Consistent marginals for the spin-1 XY chain with single-ion anisotropy

Each site n ∈ ℤ has a spin Sₙ of length 1 (ħ = 1), and

H = Σₙ [SˣₙSˣₙ₊₁ + 0.25 SʸₙSʸₙ₊₁ − (Sᶻₙ)²].

Bound the ground-state energy per site, e, by requiring a cluster's density matrix to look translation invariant.

Gaps and percentages come from the printed, rounded numbers, unless stated otherwise.

On S₁S₂S₃, sharing each term equally among its copies gives

K = (1/2) (Sˣ₁Sˣ₂ + Sˣ₂Sˣ₃) + (1/8) (Sʸ₁Sʸ₂ + Sʸ₂Sʸ₃) − (1/3) [(Sᶻ₁)² + (Sᶻ₂)² + (Sᶻ₃)²],

whose translates add up to H. The sectors of K begin at −1.59544 for even parity of the number of steps down from all spins up and −1.557 for odd. The lowest is a root of 576λ³ + 960λ² − 137λ − 323. So e ≥ −1.5955 (bounds are verified and rounded outwards). Averaged over translations, the true state has the same reduced density matrix (marginal) on S₁S₂ and S₂S₃, and minimizing ⟨K⟩ under that condition raises the bound to −19/12. To see what matters, each row below requires one more operator to have the same mean on all its copies in the cluster. Each was picked for its gain and simplicity, from up to 13 tried at that step.

operator | copies' means in the previous optimal density matrix | e ≥ | part of the full gain so far
(Sᶻₙ)² | 0.706, 0.639, 0.706 | −1.58631 | 76%
(Sˣₙ)² | 0.992, 0.985, 0.992 | −19/12 | 100%

The multipliers of these conditions add terms that cancel between translates. Rounded, they give the certificate

K′ = 0.5 Sˣ₁Sˣ₂ + 0.5 Sˣ₂Sˣ₃ + 0.125 Sʸ₁Sʸ₂ + 0.125 Sʸ₂Sʸ₃ − 0.21 (Sᶻ₁)² − 0.58 (Sᶻ₂)² − 0.21 (Sᶻ₃)² + 0.29 (Sˣ₁)² − 0.58 (Sˣ₂)² + 0.29 (Sˣ₃)².

The sectors of K′ begin at −1.58335 for even parity and −1.557 for odd. So e ≥ −1.5834. The last row's −19/12 uses the multipliers before rounding, in a separate certificate.

On S₁…S₄, equal shares give −1.5838, and equal marginals on S₁S₂S₃ and S₂S₃S₄ give −1.5731.

operator | copies' means in the previous optimal density matrix | e ≥ | part of the full gain so far | lost if only this row is dropped (from unrounded values)
(Sᶻₙ)² | 0.703, 0.626, 0.626, 0.703 | −1.5760 | 73% | 65%
SˣₙSˣₙ₊₁ | −0.918, −0.899, −0.918 | −1.5740 | 92% | 10%
(Sˣₙ)²(Sˣₙ₊₁)² | 0.993, 0.989, 0.993 | −1.5731 | 100% | 9%

Rounded, the multipliers of these conditions give

K″ = 0.25 Sˣ₁Sˣ₂ + 0.5 Sˣ₂Sˣ₃ + 0.25 Sˣ₃Sˣ₄ + 0.1 Sʸ₁Sʸ₂ + 0.05 Sʸ₂Sʸ₃ + 0.1 Sʸ₃Sʸ₄ − 0.1 (Sᶻ₁)² − 0.4 (Sᶻ₂)² − 0.4 (Sᶻ₃)² − 0.1 (Sᶻ₄)² + 0.15 (Sˣ₁)²(Sˣ₂)² − 0.3 (Sˣ₂)²(Sˣ₃)² + 0.15 (Sˣ₃)²(Sˣ₄)².

The sectors of K″ begin at −1.57361 for even parity and −1.567 for odd. So e ≥ −1.5737. The last row's −1.5731 uses the multipliers before rounding, in a separate certificate.

Matrix-product states of bond dimension χ give e ≤ −1.5668 (χ = 2) and −1.5680 (χ = 4 to 32). The best product state found has −1.56250, so the correlation energy is about 0.00550. The table's three lower bounds impose no condition, equal means for the terms of H, and equal marginals. The gap from the third to −1.5680 is given relative to the correlation energy.

cluster | states | no condition | terms of H | marginals | gap | time
S₁S₂ | 9 | −1.646 | −1.646 | −1.646 | 14× | 0.03 s
S₁S₂S₃ | 27 | −1.5955 | −1.58631 | −19/12 | 279% | 0.03 s
S₁…S₄ | 81 | −1.5838 | −1.5740 | −1.5731 | 93% | 0.08 s
S₁…S₅ | 243 | −1.580 | −1.5703 | −1.5699 | 35% | 2 s

Hence −1.5699 ≤ e ≤ −1.5680. The lower bound comes from the marginals on S₁…S₅, by a separate certificate that is not printed. On S₁…S₅, operators outside H close 17% of the gap left at −1.5703.

uncertified mean | optimum on 3 spins | on 5 | trial state
SˣₙSˣₙ₊₁ | −0.905 | −0.924 | −0.930
SʸₙSʸₙ₊₁ | −0.048 | −0.038 | −0.037
(Sᶻₙ)² | 0.667 | 0.636 | 0.629
(Sˣₙ)² | 0.993 | 0.995 | 0.995

The optimum has entropy 0.03 bits on S₁S₂S₃ but 0.98 on S₁S₂, a drop that no translation-invariant state can have. On S₁…S₅ the drop is 0.97 bits.

With coefficient g on O = (Sᶻₙ)², equal marginals within S₁…S₄ and freshly optimized trial states with χ ≤ 16 give:

g | e ≥ | e ≤ | product state | gap | ⟨O⟩ at the optimum | in the trial state
−0.25 | −1.13414 | −1.13397 | −1.12891 | 3.4% | 0.531 | 0.530
−0.5 | −1.27112 | −1.27055 | −1.26562 | 12% | 0.565 | 0.562
−1 | −1.5731 | −1.5680 | −1.56250 | 93% | 0.645 | 0.629
−1.5 | −1.920 | −1.900 | −1.891 | 222% | 0.740 | 0.704
−2 | −2.312 | −2.277 | −2.250 | 130% | 0.826 | 0.820